He⁺ in a trap and in an electric field of 1.5, m = 1: a short moment bootstrap, with its complete proof

An electron moves at distance r from a nucleus of charge 2 fixed at the origin. A harmonic trap of frequency 1 is centred on the origin. An electric field of 1.5 is parallel to z. E is the lowest level with angular momentum 1 about the z axis. In atomic units
  H = −∇²/2 + V, with V = −2/r + 3z/2 + r²/2.
A large variational calculation gives a computed E, which guides the searches but is not used in the proofs. The task is to bound E from both sides without a basis set, by a proof that can be checked by hand.

The configurations are |z| ≤ r. The lowest state is unique and has no nodes beyond those that its symmetry forces, so it is χ times a function of r and z, where χ = x + iy. As ∇²χ = 0, ∇²(χf) = χΔf, where Δf = ∇²f + 2∇χ·∇f/χ. Then
  |∇r|² = 1, |∇z|² = 1, ∇r·∇z = z/r, Δr = 4/r, Δz = 0.

Let ψ be the lowest state, ⟨X⟩ the mean of X with weight |ψ|², and g = ∇ ln(ψ/χ). For any function f, ⟨f(H − E)⟩ = 0, which after integrating by parts reads
  ⟨f|g|²/2 + f(V − E) − Δf/4⟩ = 0.
For any vector field Y, integrating by parts gives
  ⟨Y·g + div Y/2⟩ = 0,
where div includes the weight |χ|², so that div(h∇v) = ∇h·∇v + hΔv. Here Y and ∇f must stay bounded near the charges, have no jumps, and grow at most like a power, so that no boundary term is left. The bootstrap keeps a few of these identities, forgets that they come from a wave function, and allows any probability distribution of the configuration and of g that satisfies them. The bound is the lowest energy of any allowed distribution. An identity that this distribution already satisfies can't improve it alone. One that it violates may not either, if other distributions tie with it. To prove a bound, add the identities with multipliers, so that f and Y become sums, and κ multiplies the virial theorem, ⟨|g|²/2 − V′/2⟩ = 0, where V′ is the derivative of V with respect to a dilation, which multiplies each term by its degree in length. Completing the square in g gives
  ⟨f(V − E) − κV′/2 − Δf/4 + div Y/2 − |Y|²/(2(f + κ))⟩ ≤ 0, provided that f ≥ 0 and f + κ ≥ 0.
So if the function in these brackets is nowhere negative with E₀ in place of E, then (E − E₀)⟨f⟩ ≥ 0, and E ≥ E₀. “Proved” means that this was verified rigorously for all configurations by Bernstein subdivision. Proved bounds are rounded outwards. Limits are for ε → 0⁺, and a vanishing probability can still add to a mean that is large there. The distributions are rounded, so they meet even the kept identities only to within about 3% of their terms.

Each round scans a list of 18 simple identities for single additions, taking each f with its matching Y. It also looks for groups, by adding all the identities up to some degree and, if they gain, dropping the least useful in turn. It sets aside additions that gain too little, are numerically doubtful, or would bring more than 6 new identities or 10 in all. Of the rest it keeps the one with the largest estimate of ln(old gap/new gap)/(n + 1), even if another has a better bound. Here n is the number of identities added, and the gap is to the computed E. Any other additions shown are picked afterwards, and only if their bounds are worse and don't nearly tie.

Start with (1) and (2):
  (1) f = 1: ⟨|g|²⟩/2 − 2⟨1/r⟩ + 3⟨z⟩/2 + ⟨r²⟩/2 − E = 0.
  (2) Y = ∇r: ⟨∇r·g⟩ + 2⟨1/r⟩ = 0.
With f = 1 and Y = ∇r, E ≥ −1.63 is proved.

Round 1. Some of the candidate identities:
  (3) Y = ∇z: ⟨∇z·g⟩ = 0.
  (4) Y = z∇z: ⟨z∇z·g⟩ + 1/2 = 0.
  (5) Y = r∇r: ⟨r∇r·g⟩ + 5/2 = 0.
  (6) The virial theorem, from ⟨[H, G]⟩ = 0 for the generator G of dilations: ⟨|g|²⟩/2 − ⟨1/r⟩ − 3⟨z⟩/4 − ⟨r²⟩/2 = 0.
Adding identities to those kept so far would give (computed):
  (3): E ≥ −0.49
  (3), (4) and (5): E ≥ 0.00
  (6): no gain (meaning under about 1% of what is left to gain)
Keep (3), (4) and (5). Leaving one of them out would give, for example (computed):
  (3) and (5) alone: E ≥ −0.24
  (3) and (4) alone: E ≥ −0.28
With none left out, the optimum is near f = 1 and Y = (1.08 + 0.619r)∇r + (0.995 − 0.172z)∇z.
The search goes on, and adds identities in three more rounds. A short proof is then sought for each round in turn, from the last back, and this is the latest round that gives one. The best bound proved along the way, by Bernstein subdivision, is E ≥ 0.1617, with f = 1 + 0.8r + 0.032r², Y = (1.75 + 0.66r + 0.98r²)∇r + (0.472 + 1.6r − 0.003z)∇z and κ = 0.27.

For a short proof, settle for E₀ = −0.03. Try larger and larger scales for the multipliers, rounding them to whole numbers one at a time and optimizing the rest again. The shortest proof found has f = 19 and Y = (20 + 12r)∇r + (18 − 4z)∇z. Then
  Δf = 0
  div Y = 80/r + 56
  |Y|² = (20 + 12r)² + (18 − 4z)² + 2z(18 − 4z)(20 + 12r)/r
  U = f(V − E₀) − Δf/4 + div Y/2 = 2/r + 28.57 + 28.5z + 9.5r²
No term of f is negative, so it remains to show that 2fU ≥ |Y|². Multiply by D = 50r, which is positive:
  2DU = 200 + 2857r + 2850rz + 950r³
  D|Y|² = 36200r + 36000z + 24000r² + 14400rz − 8000z² + 7200r³ − 4000rz²
  N = D(2fU − |Y|²) = 3800 + 18083r − 36000z − 24000r² + 39750rz + 8000z² + 10850r³ + 4000rz²
Put z = 2rv − r, with r ≥ 0 and 0 ≤ v ≤ 1. Then
  N = 3800 + 54083r − 55750r² − 72000rv + 14850r³ + 47500r²v − 16000r³v + 32000r²v² + 16000r³v²
    Its terms come closest to cancelling near r = 1.9, v = 0.17, so try simple squares, including some that are small there, and choose among them by linear programming:
    = (1 − v)(11 + 900r)(15 − 8r)²/5 + 10(1 − 3rv)²(330 + 139r) + 3180r(1 − v)(2 − r)² + 130r³(1 − 5v)² + 5 + r + 495v + 146r²/5 + 492rv + 20r³ + 304r²v/5 + 2300r²v² + 240r³v²
In the final forms, every term is a product of squares and of factors that are nonnegative in the allowed ranges, so N ≥ 0 everywhere, and E ≥ −0.03.

For an upper bound, try ψ = χP exp(−S), with S = αr and P a polynomial. With the parameters optimized (computed), a constant polynomial gives 0.937. Add up to three more terms, one at a time, for as long as each closes at least 5% of the gap to the computed E and leaves the working short.
For the first of them, eight candidates are tried. The best, and a few of those that do clearly worse, would give:
  z: 0.475
  r²z: 0.778
  r: 0.847
  z²: 0.931
Keep z.
The other seven are tried for the next term, and are listed in the same way:
  z²: 0.352
  r³: 0.473
  rz²: 0.422
Keep z².
The other six are tried for the next term, and are listed in the same way:
  rz²: 0.311
  r²: 0.342
  r²z: 0.350
Keep rz².

Take S = 2r and P = 4 − 6z + 5z² − rz². By the variational principle E ≤ ⟨WP² + |∇P|²/2⟩/⟨P²⟩, where ⟨X⟩ is now the mean of X with weight |χ|² exp(−2S). Here
  W = V + ΔS/2 − |∇S|²/2 = 2/r − 2 + 3z/2 + r²/2
  P² = 16 − 48z + 76z² − 8rz² − 60z³ + 12rz³ + 25z⁴ − 10rz⁴ + r²z⁴
  |∇P|²/2 = 18 − 60z + 12rz + 6z³/r + 50z² − 20rz² − 10z⁴/r + 2r²z² + 5z⁴/2
Averaged over directions with weight |χ|², z → 0, z² → r²/5, z³ → 0, z⁴ → 3r⁴/35 and z⁵ → 0. The radial integral has the weight r⁴, with r from 0 to ∞. Every integrand is then a polynomial times an exponential, and ∫rⁿ exp(−kr) = n!/kⁿ⁺¹.
With the exact means, ⟨P²⟩ = 5609/128 and ⟨WP² + |∇P|²/2⟩ ≈ 13.86, which proves E ≤ 0.317.

Together, −0.03 ≤ E ≤ 0.317, a window of 0.347.